Ground state of 13 particles with the Yukawa repulsion exp(−r)/r on a hemisphere

13 identical classical particles lie on the part z ≥ 0 of the sphere ρ² + z² = 1 (ρ is the distance from the z axis). Each of the 78 pairs adds v = exp(−r)/r, with r the straight-line distance. Enclose the lowest energy E₀ over all configurations.

Bounds, including the cost of any other n, are rounded outwards (lower ones down, upper ones up). Gaps come from the printed bounds.

The tangent in r² at r = 1.47 gives v ≥ 0.34958 − 0.089393r² (rounded outwards). All points lie in a ball of squared radius 1, so Σ_pairs r² ≤ 169, and E₀ ≥ 12.15. A regular 13-gon at ρ = 1 has the distances 0.479, 0.929, 1.326, 1.646, 1.87, 1.985. Unrounded, they give v = 1.2946, 0.42474, 0.20017, 0.11715, 0.082415, 0.069166, so E₀ ≤ 28.45.

The best of 600 numerical descents (point group Cs), with its particles grouped by place on the meridian, and with distances and energies from the unrounded positions:
particles | ρ | z | azimuths φ (°) | nearest r | Σv within
4 | 0.61 | 0.793 | 70 160 250 340 | 0.862 | 2.4438
9 | 1 | 0 | 0 40 80 120 160 200 240 280 320 | 0.68 | 10.1319
Pairs between rows add 7.9491. The total, verified and rounded up, gives E₀ ≤ 20.5248.

Let K(x, x′) = Σ_m K_m(s, s′) cos m(φ − φ′), s being the place on the meridian. If each K_m is a positive semidefinite form in a few functions of s, then Σ_ij K, with i = j included, is a sum of squares. Subtracting it and sharing the one-body terms among the pairs gives E₀ ≥ 78 min [v − 2K(x, x′) + W(x) + W(x′)] with W = −K(x, x)/12. With functions adapted to the trial configuration above, a semidefinite program picks K at sampled positions, and the minimum is then bounded rigorously on small cells that cover all positions. Its dual, the relaxed optimum, is a pair distribution that no configuration need have. The table gives its (uncertified) particle count and mean z in zones cut midway between the rows above. Gaps are relative to 13a|v′(a)| = 16.3, with a = 0.680 the median nearest distance.
functions for m = 0, 1, … | relaxed optimum | lower bound | gap | seconds
3 2 1 | 2.15 at 0.85, 10.85 at ≈0 | 16.37 | 25% | 4.5
4 2 2 1 1 | 3.55 at 0.81, 9.45 at ≈0 | 19.23 | 7.9% | 4.4
5 4 3 3 2 1 1 | 4.22 at 0.78, 8.78 at ≈0 | 20.336 | 1.2% | 5.1
7 6 5 4 4 3 3 2 1 1 | 4.36 at 0.77, 8.64 at ≈0 | 20.4834 | 0.25% | 7.6
9 8 7 7 6 6 5 4 4 3 3 2 1 1 | 4.34 at 0.77, 8.66 at ≈0 | 20.4897 | 0.22% | 8.0

A harmonic costs nothing on a thin ring where its own sum vanishes. On the trial's largest row, the unrounded angles give Σ_ij cos m(φ − φ′) = 2×10⁻⁵, 0, 8×10⁻⁹, 0.004, 0.01, 7×10⁻⁸, 4×10⁻⁹, 0.001, 80.95, 0.002, 2×10⁻⁸, 2×10⁻⁶, 0.05 for m = 1 to 13. Of the best kernel's gap of 0.0351 (with shares from unrounded values), 60% is the trial's Σ_ij K, led by m = 0 (47%), m = 8 (6%) and m = 4 (5%). Passing from sampled positions to whole cells loses 5%, and the rest is pairs above the minimum.

The number n of particles with z > cos(23π/64) ≈ 0.428 is 4 in the trial and 4.34 in the best kernel's relaxed optimum. Once n is fixed, pairs with two, one or no particles there can have separate minima. For n = 4 a new kernel gives 6 × 0.1904879 + 36 × 0.2665265 + 36 × 0.2717939 ≥ 20.5224. One more kernel is made for n = 0 to 3 together and one for n = 5 to 13 together (21 s in all), and each n takes the best bound from any kernel, the earlier ones included:
n | E, at least
0 to 1 | 21.4340
2 | 21.2499
3 | 20.9249
4 | 20.5224
5 | 20.5927
6 | 20.8753
7 to 13 | 21.1226
Every ground state thus has n = 4, and any other n costs at least 0.067 more. In all, 20.5224 ≤ E₀ ≤ 20.5248, a gap of 0.015% against the tangent's 51%.